²⁴Na in the p1/2–s1/2–d5/2 shell model with pairing and quadrupole forces, spin 2

²⁴Na is modelled as five protons and seven neutrons outside an inert ¹²C core, in the finite basis of the orbits 0p1/2, 1s1/2 and 0d5/2 at ε = 0, 3.1 and 3.9 MeV. They interact only through isovector pairing of time-reversed states, with G = 1 MeV (so that a J = 0 pair in one orbit gains (j + ½)G), and the force −0.4 MeV·(r₁r₂/b²)² P₂(cos θ₁₂) between distinct nucleons, for oscillator orbitals of length b. Bound E, the lowest of the 660 levels with spin I = 2 and either parity.

Bounds are rounded outwards (lower ones down, upper ones up). Gaps come from the printed numbers.

Diagonal elements of the interaction V, in MeV:
p1/2–p1/2, J = 0, 1: −1.00, 0
p1/2–s1/2, J = 0, 1: 0, 0 (T = 0) and 0, 0 (T = 1)
p1/2–d5/2, J = 2, 3: 0, 0 (T = 0) and 0, 0 (T = 1)
s1/2–s1/2, J = 0, 1: −1.00, 0
s1/2–d5/2, J = 2, 3: 0.16, −0.80 (T = 0) and −0.16, 0.80 (T = 1)
d5/2–d5/2, J = 0…5: −4.12, −0.74, −0.11, 0.46, 0.56, −0.40
Between J = 0 pairs in p1/2, s1/2, d5/2, V ≈ [−1.00, −1.00, −1.73; −1.00, −1.00, −3.12; −1.73, −3.12, −4.12].

Average over all determinants of protons (p1/2)² (s1/2)² (d5/2)¹, neutrons (p1/2)² (s1/2)² (d5/2)³. Pair counts times means of the unrounded V, isospin 0 then 1, are 3·0 + 3·(−1.000) for p1/2–p1/2, 3·0 + 3·(−1.000) for s1/2–s1/2, 4·(−0.400) + 12·0.400 for s1/2–d5/2 and 1.75·(−0.160) + 4.25·0.024 for d5/2–d5/2, with a mean of 0 for the other 32 pairs. With Σε = 28, this centroid, taken without regard to spin, is 25.02.

H is the sum over 66 pairs of V + (ε₁ + ε₂)/11, whose lowest eigenvalues, with their (J, T), are at least −6.154 (0⁺, 1), −0.848 (3⁺, 0), −0.724 (1⁺, 0) and −0.269 (2⁺, 1). So E ≥ 66·(−6.154) ≥ −406.17. By Yang's bound one pair state holds at most 12·10/(2·20) = 3 pairs, so filling the multiplets gives E ≥ 9·(−6.154) + 21·(−0.848) + 9·(−0.724) + 27·(−0.269) ≥ −86.98.

Minimizing ⟨H⟩ over two-body density matrices that obey necessary conditions gives a lower bound. Coupled to good angular momentum, the matrix has 30 entries, with ⟨I²⟩ = 6 (which fixes the spin only on average) and ⟨T²⟩ ≥ 2. D, Q and G require ⟨O†O⟩ ≥ 0 for O = aa, a†a† and a†a, and T1 and T2 require ⟨O†O + OO†⟩ ≥ 0 for a†a†a† and a†a†a, in blocks labelled by the rank, parity and isospin of O. Where a row's optimum clearly violates a block not yet imposed, one is named. The last row gives up isospin averaging, to fix exactly Z = 5 valence protons.
conditions | blocks, largest size | E ≥ | gap | violated eigenvalue | time
D | 16, 3 | −245.73 | 2599% | G(1⁺, 0): −8.4 | 20 ms
DQ | 32, 3 | −89.15 | 1038% | G(1⁺, 0): −3.0 | 30 ms
DG | 36, 3 | 1.62 | 133% | Q(3⁺, 0): −0.054 | 30 ms
DQG | 52, 3 | 1.83 | 131% | T1(1/2⁺, 1/2): −0.23 | 50 ms
+T1 | 75, 8 | 5.51 | 95% | T2(3/2⁺, 1/2): −0.11 | 0.1 s
+T2 | 102, 24 | 8.67 | 63% | – | 0.2 s
+sharp Z | 110, 48 | 9.25 | 57% | – | 1 s
From above, diagonalization in the better parity sector (1,564 states, 0.2 s) gives 14.99. So 9.25 ≤ E ≤ 14.99 MeV, with the lower bound from the +sharp Z row, whose own certificate isn't printed. Gaps to that upper bound are shares of 10.03 MeV, the trial state's gain below the centroid.

In the trial state, the DQG certificate's squares make up its gap of 13.16 MeV (G 80%, Q 18%, D 2%). Of its 20 G blocks, these matter most. Listed, from unrounded values, are the lowest eigenvalue at the DQ optimum, the MeV lost if the block is dropped, its squares' value in the trial state, and the main transitions in its leading square.
block | eigenvalue | loss | value | transitions
(3⁺, 0) | −1.66 | 9.6 | 3.45 | 42% d5/2→s1/2, 32% s1/2→d5/2, 26% d5/2→d5/2
(1⁺, 0) | −3.00 | 3.8 | 0.36 | 43% p1/2→p1/2, 34% s1/2→s1/2, 23% d5/2→d5/2
(1⁺, 1) | −1.10 | 1.6 | 1.93 | 71% d5/2→d5/2, 29% s1/2→s1/2
(2⁺, 0) | −1.66 | 1.4 | 0.60 | 54% d5/2→s1/2, 46% s1/2→d5/2
(3⁺, 1) | −0.26 | 1.2 | 3.03 | 43% d5/2→s1/2, 32% s1/2→d5/2, 25% d5/2→d5/2
(3⁻, 0) | −1.31 | 0.56 | 0.19 | 94% d5/2→p1/2, 6% p1/2→d5/2
(5⁺, 0) | −0.87 | 0.45 | 0.78 | 100% d5/2→d5/2
(2⁻, 0) | −1.31 | 0.41 | 0.13 | 94% d5/2→p1/2, 6% p1/2→d5/2

The orbits' occupations (uncertified), and the number of pairs in the fullest J = 0 isotriplet:
optimum | p1/2 | s1/2 | d5/2 | pairs
DQ | 2.75 | 2.00 | 7.25 | 19.52
DQG | 3.85 | 2.25 | 5.90 | 3.54
+T1 | 3.54 | 2.42 | 6.03 | 3.67
+T2 | 3.77 | 2.70 | 5.53 | 3.32
diagonalization | 3.91 | 2.46 | 5.63 | 3.01

The lowest level of each of these spins, with the same H, has these two lower bounds and upper bound:
I | DQG | +T2, proton number fixed exactly | E ≤
0 | 1.29 | 8.14 | 13.35
1 | 1.47 | 8.50 | 16.18
2 | 1.83 | 9.25 | 14.99
3 | 2.38 | 10.43 | 15.78
4 | 3.17 | 12.04 | 15.17
5 | 4.26 | 14.12 | 17.02
6 | 5.81 | 16.68 | 20.77
These figures can't order I = 1, 2, 3 or 4 against I = 0. Above the I = 0 level, I = 5 lies at 0.77 to 8.88 and I = 6 lies at 3.33 to 12.63 MeV.